Bottom of the lowest band, from local energies, in an orthorhombic lattice with space group Pba2

A particle in the infinite continuum has H = −∇² + V, where

V = −2.5 C₁ + 1.5 C₂ + 4 C₃ − 2.5 C₄
C₁ = cos z
C₂ = sin z
C₃ = cos x cos y sin z
C₄ = sin 2x sin y

The coordinates are the phases bᵢ·r of the cell's reciprocal basis, so ∇² = ∂x² + 1.5∂y² + 2∂z², with energies in units of ħ²b₁²/2m. Reciprocal vectors G = (h, j, l) have integer entries, and |G|² = h² + 1.5j² + 2l². Bound the least energy E₀, which is measured from V's mean.

Bounds are rounded outwards (lower ones down, upper ones up). Percentages come from the printed numbers.

Term by term V ≥ −(2.5×1 + 1.5×1 + 4×1 + 2.5×1) = −10.5, and subdividing the cell proves V ≥ v = −6.25. To improve on E₀ ≥ −6.25, write H = (∇ + ∇S)†·(∇ + ∇S) + ε, with S real and periodic. Here ε = V + ∇²S − |∇S|² is the local energy of exp(−S). The first term is nonnegative and annihilates exp(−S), so min ε ≤ E₀ ≤ max ε (Barta).

Build S from C₁, C₂, C₃ and C₄. Each symmetrized wave C below has −∇²C = tC, so its coefficient in ∇Cᵢ·∇Cⱼ is that in CᵢCⱼ times (tᵢ + tⱼ − t)/2.

wave | t | size at most
C₁ | 2 | 1
C₂ | 2 | 1
C₃ | 4.5 | 1
C₄ | 5.5 | 1
C₅ = cos x cos y | 2.5 | 1
C₆ = cos 2x | 4 | 1
C₇ = cos 2y | 6 | 1
C₈ = sin 2x sin y cos z | 7.5 | 1
C₉ = sin 2x sin y sin z | 7.5 | 1
C₁₀ = cos 2z | 8 | 1
C₁₁ = sin 2z | 8 | 1
C₁₂ = sin x sin 2y sin z | 9 | 1
C₁₃ = cos 2x cos 2y | 10 | 1
C₁₄ = cos x cos y cos 2z | 10.5 | 1
C₁₅ = cos x cos y sin 2z | 10.5 | 1
C₁₆ = cos 2x cos 2z | 12 | 1
C₁₇ = cos 2y cos 2z | 14 | 1
C₁₈ = cos 4x | 16 | 1
C₁₉ = sin 3x sin 2y sin z | 17 | 1
C₂₀ = cos 2x cos 2y cos 2z | 18 | 1
C₂₁ = cos 4x cos 2y | 22 | 1

C₁² = 1/2 + (1/2) C₁₀, so |∇C₁|² = 1 − C₁₀
C₁C₂ = (1/2) C₁₁, so ∇C₁·∇C₂ = −C₁₁
C₁C₃ = (1/2) C₁₅, so ∇C₁·∇C₃ = −C₁₅
C₁C₄ = C₈, so ∇C₁·∇C₄ = 0
C₂² = 1/2 − (1/2) C₁₀, so |∇C₂|² = 1 + C₁₀
C₂C₃ = (1/2) C₅ − (1/2) C₁₄, so ∇C₂·∇C₃ = C₅ + C₁₄
C₂C₄ = C₉, so ∇C₂·∇C₄ = 0
C₃² = 1/8 + (1/8) C₆ + (1/8) C₇ − (1/8) C₁₀ + (1/8) C₁₃ − (1/8) C₁₆ − (1/8) C₁₇ − (1/8) C₂₀, so |∇C₃|² = 9/16 + (5/16) C₆ + (3/16) C₇ − (1/16) C₁₀ − (1/16) C₁₃ + (3/16) C₁₆ + (5/16) C₁₇ + (9/16) C₂₀
C₃C₄ = (1/4) C₁₂ + (1/4) C₁₉, so ∇C₃·∇C₄ = (1/8) C₁₂ − (7/8) C₁₉
C₄² = 1/4 − (1/4) C₇ − (1/4) C₁₈ + (1/4) C₂₁, so |∇C₄|² = 11/8 − (5/8) C₇ + (5/8) C₁₈ − (11/8) C₂₁

For S = s₁C₁ + s₂C₂ + s₃C₃ + s₄C₄, ε has mean −s₁² − s₂² − 0.5625 s₃² − 1.375 s₄², and its terms include C₁ times −2.5 − 2 s₁, C₂ times 1.5 − 2 s₂, C₃ times 4 − 4.5 s₃ and C₄ times −2.5 − 5.5 s₄.

The coefficients −1.25, 0.75, 8/9 and −5/11 would make ∇²S cancel V. Tuned for a term-by-term estimate, S = −0.091 C₁ + 0.82 C₃ − 0.45 C₄ gives
ε = −0.6649435 − 2.318 C₁ + 1.5 C₂ + 0.31 C₃ − 0.025 C₄ − 0.210125 C₆ + 0.0004875 C₇ + 0.050306 C₁₀ + 0.09225 C₁₂ + 0.042025 C₁₃ − 0.14924 C₁₅ − 0.126075 C₁₆ − 0.210125 C₁₇ − 0.1265625 C₁₈ − 0.64575 C₁₉ − 0.378225 C₂₀ + 0.2784375 C₂₁.
The waves add up to at most 6.463 in size, so E₀ ≥ −7.13, which is no better than v.

Tuned for the true minimum, S = −0.53 C₁ + 0.26 C₂ + 0.6 C₃ − 0.33 C₄ gives
ε = −0.7007375 − 1.44 C₁ + 0.98 C₂ + 1.3 C₃ − 0.685 C₄ − 0.312 C₅ − 0.1125 C₆ + 0.0005625 C₇ + 0.2358 C₁₀ − 0.2756 C₁₁ + 0.0495 C₁₂ + 0.0225 C₁₃ − 0.312 C₁₄ − 0.636 C₁₅ − 0.0675 C₁₆ − 0.1125 C₁₇ − 0.0680625 C₁₈ − 0.3465 C₁₉ − 0.2025 C₂₀ + 0.1497375 C₂₁.
At (0, 0, 0), ε ≈ −2.92, and subdivision proves −2.96 ≤ ε ≤ 2.8 everywhere.

Since min ε is concave in S, it can be maximized numerically, and then proved by subdivision. The listed waves join S in order of their terms' sizes in the last ε above. The shortfall is measured from the upper end of −2.044 ≤ E₀ ≤ −2.043, which Ritz's method and a Schur complement give in 466 fully symmetric functions (the ground state is positive, so it has that symmetry).

waves in S | rounded coefficients of C₁, C₂, C₃, C₄ | E₀ ≥ | relative shortfall | time
C₁, C₂, C₃ and C₄ | −0.53, 0.27, 0.59, −0.32 | −2.955 | 45% | 0.1 s
+ C₁₅, C₁₉ | −0.65, 0.37, 0.60, −0.31 | −2.889 | 41% | 0.3 s
+ C₅, C₁₁, C₁₄ | −0.68, 0.57, 0.57, −0.33 | −2.576 | 26% | 0.5 s
+ C₆, C₁₀, C₁₇, C₂₀, C₂₁ | −0.68, 0.50, 0.63, −0.39 | −2.366 | 16% | 2.3 s
+ C₇, C₈, C₉, C₁₂, C₁₃, C₁₆, C₁₈ | −0.70, 0.46, 0.66, −0.38 | −2.290 | 12% | 0.6 s
+ 21 more from the previous row's ε | −0.76, 0.59, 0.68, −0.41 | −2.170 | 6.2% | 1.3 s

Add one wave to C₁, C₂, C₃ and C₄ and optimize again, for six of the 17 others. C₅ with a rounded coefficient of −0.22 gives E₀ ≥ −2.692 (removing 29% of the shortfall), C₁₁ with −0.044 gives −2.870 (9.3%) and C₁₅ with −0.041 gives −2.900 (6.0%). C₁₀, C₁₄ and C₁₉ each remove little or nothing.

Second-order perturbation theory gives −2.5²×(1/2)/2 − 1.5²×(1/2)/2 − 4²×(1/8)/4.5 − 2.5²×(1/4)/5.5 ≈ −2.854, which is provably too low, by about 40% of |E₀|.